Choosing moments to bound the energy of a C₁₁H₁₁ radical with one heptagon in the extended Hubbard model

The molecule is C₁₁H₁₁, with the SMILES [CH2]C=CC=C1C=CC=CC=C1. Its 11 carbons, numbered in that order, have one π orbital each, and the 11 bonds are 1–2–…–11 and 5–11. The Hamiltonian is H = −t Σ hᵢⱼ + U Σ nᵢ↑nᵢ↓ + V Σ (nᵢ − 1)(nⱼ − 1), where hᵢⱼ = Σσ (c†ᵢσ cⱼσ + h.c.) hops along a bond. Here t = 1, U = 3 and V = 1 on the bonds, so energies are in units of t.

E₀ is the lowest energy of this finite lattice model with 11 π electrons. Which of 10 families of constraints raise a lower bound on it most cheaply?

Bounds are rounded outwards (lower ones down, upper ones up). Unless stated otherwise, gaps and percentages come from the printed numbers.

The Hückel levels are −2.143, −1.689, −1.326, −1.247, −0.574, 0.267, 0.445, 0.849, 1.548, 1.802 and 2.068, so 11 free electrons leave an open shell, with one in the orbital at 0.267, at a total of −13.69. With the interaction, the best determinant found gives E₀ ≤ −7.952, and a Lanczos vector of spin 1/2 over 213,444 determinants gives E₀ ≤ −8.833. Their difference, 0.881, serves as the correlation energy.

A ground state chosen with total Sᶻ = ½ makes the matrix ⟨A†B⟩ positive semidefinite for A, B in any list of operators, and has ⟨A†(Σnᵢ − 11)⟩ = ⟨A†(Sᶻ − ½)⟩ = 0, so the least ⟨H⟩ under these conditions is a lower bound. The first list has 1, cᵢσ, nᵢ, nᵢ↑nᵢ↓, cᵢ↑cᵢ↓, the spins Sᵢ and their adjoints. Averaging over the symmetry (6↔11, 7↔10, 8↔9) leaves 457 unknown moments, and the bound is −13.608. No state has the optimal moments found. They make atom 2 empty, single and double with probabilities p₀ = 0.000, p₁ = 1.000 and p₂ = 0.000, for which Cauchy–Schwarz limits √(⟨h₁₂⟩² + ⟨h₂₃⟩²) to √(8p₁)(√p₀ + √p₂) = 0.00, yet they have √(1.675² + 1.036²) = 1.97.

At atom 5 the equations of motion are
  [c₅↑, H] = −c₄↑ − c₆↑ − c₁₁↑ + 3n₅↓c₅↑ + φc₅↑,
  [n₅↓c₅↑, H] = 3n₅↓c₅↑ + φn₅↓c₅↑ − (n₅↓c₄↑ − S⁻₅c₄↓ + c†₄↓c₅↑c₅↓) − (n₅↓c₆↑ − S⁻₅c₆↓ + c†₆↓c₅↑c₅↓) − (n₅↓c₁₁↑ − S⁻₅c₁₁↓ + c†₁₁↓c₅↑c₅↓),
where φ = (n₄ − 1) + (n₆ − 1) + (n₁₁ − 1) is the potential of the other atoms.
They suggest some of these 10 candidates, each taken together with adjoints, spin-rotated images and i ↔ j:
- Hubbard operators: nᵢ↓cᵢ↑ on the 11 atoms
- spin-flip hops: c†ᵢ↑cⱼ↓ on the 11 bonds
- triplet pairs: cᵢ↑cⱼ↑ on the 11 bonds
- spin-dressed electrons: Sᶻᵢcⱼ↑ + S⁻ᵢcⱼ↓ on the 11 bonds
- charge-dressed electrons: nᵢcⱼ↑ on the 11 bonds
- pair-dressed holes: c†ⱼ↓cᵢ↑cᵢ↓ on the 11 bonds
- electron triples: cᵢ↑cᵢ↓cⱼ↑ on the 11 bonds
- spin twists: Sᵢ×Sⱼ on the 11 bonds
- distant charge dressings: nᵢcₖ↑ on the 12 pairs i, k two bonds apart
- three-site density matrices: ρ ⪰ 0 on the 12 connected triples

Each round tries every candidate left. The table gives the share of the remaining gap that it closes, and in brackets the moments that it adds. Of those that close at least 2% and a third of the round's largest share, the best per added moment is kept. A row ends when its family is kept, and too large means over 3500 moments. We stop after four rounds. Figures for sets whose bounds aren't printed use unrounded values.

candidate | round 1 | round 2 | round 3 | round 4
Hubbard operators | 50% (198)
spin-flip hops | 3% (496) | 0.1% (466) | 0% (451) | 0% (421)
triplet pairs | <0.1% (158) | 0% (143) | 0% (143) | 0% (143)
spin-dressed electrons | <0.1% (526) | 7% (702) | 28% (1099) | too large
charge-dressed electrons | 44% (504) | 67% (680)
pair-dressed holes | 27% (473) | 1% (665) | 21% (1046) | too large
electron triples | 0% (328) | 5% (296) | 0.3% (264) | 1% (264)
spin twists | 0% (121) | 0% (121) | 0% (121) | 0% (121)
distant charge dressings | 2% (547) | 49% (729) | 28% (1090)
three-site density matrices | 67% (1343) | 55% (1251) | 19% (1083) | 10% (1038)

round | added | moments | largest block | seconds for the kept set | E₀ ≥ | gap/correlation energy
1 | Hubbard operators | 655 | 23 | 0.5 | −11.209 | 270%
2 | charge-dressed electrons | 1335 | 31 | 1.5 | −9.624 | 90%
3 | distant charge dressings | 2425 | 46 | 6.5 | −9.399 | 64%
4 | three-site density matrices | 3463 | 46 | 23 | −9.345 | 58%

The distant charge dressings work together with the Hubbard operators: they raise the bound by 0.116 in round 1, but by 1.153 in round 2. Once the charge-dressed electrons are in, the gain from three-site density matrices falls from 1.306 to 0.147. Leaving one family out of the final set multiplies its gap by 2.2 (Hubbard operators), 1.79 (charge-dressed electrons), 1.26 (distant charge dressings) and 1.11 (three-site density matrices).

Here are some uncertified moments of the optima found, beside the symmetry-averaged trial state's. Spin correlations are left out where the energy needn't fix them yet.

moment | round 1 | round 2 | round 4 | trial state
⟨n₁⟩ | 1.015 | 1.004 | 1.002 | 1.017
⟨n₂⟩ | 1.010 | 1.003 | 1.003 | 1.004
⟨n₃⟩ | 1.013 | 1.003 | 1.001 | 1.023
⟨n₄⟩ | 1.020 | 1.007 | 1.013 | 1.014
⟨n₅⟩ | 0.993 | 0.992 | 0.993 | 1.041
⟨n₁↑n₁↓⟩ | 0.126 | 0.106 | 0.115 | 0.138
⟨n₂↑n₂↓⟩ | 0.189 | 0.166 | 0.165 | 0.171
⟨n₃↑n₃↓⟩ | 0.185 | 0.151 | 0.153 | 0.172
⟨n₄↑n₄↓⟩ | 0.194 | 0.152 | 0.166 | 0.181
⟨n₅↑n₅↓⟩ | 0.212 | 0.177 | 0.176 | 0.203
⟨h₁₂⟩ | 1.499 | 1.422 | 1.443 | 1.536
⟨h₂₃⟩ | 1.102 | 1.062 | 0.994 | 0.921
⟨h₃₄⟩ | 1.334 | 1.243 | 1.302 | 1.303
⟨h₄₅⟩ | 1.082 | 1.008 | 1.002 | 1.053
⟨h₅₆⟩ | 1.029 | 0.990 | 0.990 | 0.873
⟨S₁·S₂⟩ | – | – | −0.395 | −0.411
⟨S₂·S₃⟩ | – | – | −0.215 | −0.159
⟨S₃·S₄⟩ | – | – | −0.330 | −0.293
⟨S₄·S₅⟩ | – | – | −0.236 | −0.193

The mean occupations per one-electron orbital, each rounded on its own, are:

level | round 1 | round 2 | round 4 | trial state
−2.143 | 1.994 | 1.980 | 1.948 | 1.954
−1.689 | 1.985 | 1.956 | 1.935 | 1.936
−1.326 | 1.975 | 1.917 | 1.923 | 1.903
−1.247 | 1.969 | 1.915 | 1.918 | 1.904
−0.574 | 1.815 | 1.661 | 1.743 | 1.809
0.267 | 0.729 | 0.705 | 0.712 | 0.973
0.445 | 0.421 | 0.532 | 0.498 | 0.152
0.849 | 0.075 | 0.204 | 0.156 | 0.187
1.548 | 0.019 | 0.061 | 0.071 | 0.075
1.802 | 0.013 | 0.040 | 0.054 | 0.058
2.068 | 0.005 | 0.029 | 0.042 | 0.051

With the multipliers checked in interval arithmetic, the families kept give −9.345 ≤ E₀ ≤ −8.833. For other values of V, here is the bracket with the first list and Hubbard operators, and the share of it that one more family closes. Families that would need 1800 moments or more in the original model are left out.

V | 0 | 0.375 | 0.75 | 1.5 | 3
E₀ ≤ | −7.402 | −7.877 | −8.421 | −9.843 | −17.357
E₀ ≥ | −8.328 | −9.265 | −10.366 | −13.266 | −23.049
spin-flip hops | 0% | <0.1% | <0.1% | 0.4% | 2%
triplet pairs | 0% | 0% | 0% | 0% | 0%
spin-dressed electrons | 49% | 26% | 13% | 1% | 2%
charge-dressed electrons | 14% | 45% | 61% | 69% | 63%
pair-dressed holes | 6% | 4% | 2% | 1% | 3%
electron triples | 0% | 5% | 5% | 4% | 8%
spin twists | 0% | 0% | 0% | 0% | 0%
distant charge dressings | 6% | 29% | 42% | 56% | 58%